Is there a complete gap above band 1 of a square lattice with plane group p4mm?

An atom in the infinite continuum has H = −∇² + V with

V = 1.5 (cos x + cos y) + 0.6 (cos 3x cos y + cos x cos 3y).

Lengths are in units of a/2π and energies of (2πħ/a)²/2m, for a square of side a. Reciprocal vectors G = (h, j) have integer entries, and |G|² = h² + j². Bound Δ = min E₂(k) − max E₁(k), over the whole Brillouin zone of the primitive cell.

Bounds are rounded outwards (lower ones down, upper ones up), and squared distances are rounded up. Percentages and bounds on Δ come from the printed numbers, unless marked “before rounding” or “by slope”.

Term by term V ≥ −(1.5×2 + 0.6×2) = −4.2, and subdividing the cell proves V ≥ v = −2.76. Treated as separate oscillators (uncertified), the wells give no gap above band 1, to the digits shown.

well at (in units of π) | per primitive cell | V | curvatures κ | quanta √(2κ) | lowest level
(0.78, 0.78) | 4 | −2.76 | 1.51, 5.50 | 1.74, 3.32 | −0.23
(0, 1) | 2 | −1.20 | 4.50, 7.50 | 3.00, 3.87 | 2.24

Symmetry and time reversal leave 1/8 of the zone, a triangle with corners Γ = (0, 0), X = (1/2, 0) and M = (1/2, 1/2), where |k|² ≤ 1/2. Plane waves up to a cutoff give upper bounds. On the rest H(k) ≥ d(G) = (|G| − |k|max)² − 2.76. If every d exceeds 0.1, subtracting Σ V|G⟩⟨G|V/(d − 0.1) over them (Schur) gives a lower matrix, whose levels below 0.1 are lower bounds at every k. Where a coarse search puts the edges, the two matrices give:

G² up to | waves | least d | E₁ at M | E₂ at X
2 | 9 | (√4 − 0.707)² − 2.76 ≈ −1.1 | ≤ −1.20, no lower bound | ≤ 0.16, no lower bound
5 | 21 | (√8 − 0.707)² − 2.76 ≈ 1.7 | [−1.404, −1.356] | [−0.222, −0.122]
13 | 45 | (√16 − 0.707)² − 2.76 ≈ 8.1 | [−1.3730, −1.3659] | [−0.1596, −0.1555]
29 | 97 | (√32 − 0.707)² − 2.76 ≈ 21.7 | [−1.37057, −1.37055] | [−0.15805, −0.15802]

With 97 waves, the symmetry points and corners show that Δ ≤ −0.15 + 1.38 = 1.23:

k | levels for V = 0 | E₁ | E₂
Γ | 0, 1 (×4) | [−1.40, −1.39] | [0.00, 0.01]
X | 1/4 (×2) | [−1.39, −1.38] | [−0.16, −0.15]
M | 1/2 (×4) | [−1.38, −1.37] | [−0.15, −0.14]

In between, use that H(k) − |k|² is affine in k. Cut the domain into six cells and freeze the lowest state of each centre. Its energy is at least E₁ and convex in k, so the corners prove E₁ ≤ −1.34:

corners | top Ritz value there
Γ, (1/4, 0), (1/4, 1/4) | −1.36, −1.37, −1.35
(1/4, 0), (3/8, 1/8), (1/4, 1/4) | −1.37, −1.37, −1.36
(1/4, 0), X, (3/8, 1/8) | −1.37, −1.36, −1.37
(1/4, 1/4), X, (1/2, 1/4) | −1.34, −1.35, −1.36
(1/4, 1/4), (1/2, 1/4), (3/8, 3/8) | −1.36, −1.35, −1.36
(3/8, 3/8), (1/2, 1/4), M | −1.36, −1.35, −1.35

For E₂, cut the domain afresh, and in each cell add to the lower matrix a large multiple of the projector on the centre's lowest state. That has rank one, so the least eigenvalue μ is still at most E₂. For any point c, μ − |k − c|² is concave in k, so its least value at the corners bounds the whole cell. With rounded entries this gives E₂ ≥ −0.19:

corners | μ there | c | squared distance to c | least difference
Γ, (1/4, 0), (1/4, 1/4) | −0.03, −0.10, −0.12 | (0.25, 0.16) | 0.09, 0.03, 0.01 | −0.13
(1/4, 0), (3/8, 1/8), (1/4, 1/4) | −0.09, −0.15, −0.10 | (3/8, 1/8) | 0.04, 0, 0.04 | −0.15
(1/4, 0), X, (3/8, 1/8) | −0.11, −0.18, −0.14 | X | 0.07, 0, 0.04 | −0.18
(1/4, 1/4), X, (1/2, 1/4) | −0.12, −0.17, −0.17 | (0.48, 0.12) | 0.07, 0.02, 0.02 | −0.19
(1/4, 1/4), (1/2, 1/4), (3/8, 3/8) | −0.10, −0.18, −0.14 | (1/2, 1/4) | 0.07, 0, 0.04 | −0.18
(3/8, 3/8), (1/2, 1/4), M | −0.14, −0.16, −0.17 | (0.5, 0.4) | 0.02, 0.03, 0.01 | −0.19

Conversely, E₁ ≥ −1.370564 at M and E₂ ≤ −0.158022 at X, so Δ ≤ 1.212542. The slack is the distance to that, as a share of its size. Now bisect the worst cell repeatedly, each half keeping its parent's bound if that is better. Here the corner values and distances aren't rounded. For comparison, the last column uses only that √(E + 2.76) has slope at most 1 in k, with at least as many cells.

cells | max E₁ ≤ | min E₂ ≥ | Δ ≥ | slack | time | Δ ≥, by slope
1 + 1 | −1.22 | −0.34 | 0.88 | 27% | 18 ms | −0.83
6 + 6 | −1.347 | −0.182 | 1.165 | 3.9% | 0.1 s | 0.22
24 + 24 | −1.3683 | −0.1592 | 1.2091 | 0.28% | 0.4 s | 0.74
100 + 100 | −1.370558 | −0.158044 | 1.212514 | 0.0023% | 1.8 s | 1.01

So 1.212514 ≤ Δ ≤ 1.212542, and the gap is complete. Before rounding, the cutoff's uncertainty in the two levels behind the upper bound makes up nearly all of this interval. Discarding the cells whose bounds rule them out puts the maximum within 0.012 of M and the minimum within 0.025 of X, up to symmetry, so the gap is indirect.

The same proof at other depths gives:

V scaled by | max E₁ | min E₂ | Δ
0.25 | [0.09, 0.10] | [0.34, 0.35] | [0.24, 0.26]
0.5 | [−0.37, −0.36] | [0.29, 0.30] | [0.65, 0.67]
0.75 | [−0.86, −0.85] | [0.11, 0.12] | [0.96, 0.98]
1 | [−1.370564, −1.370558] | [−0.158044, −0.158022] | [1.212514, 1.212542]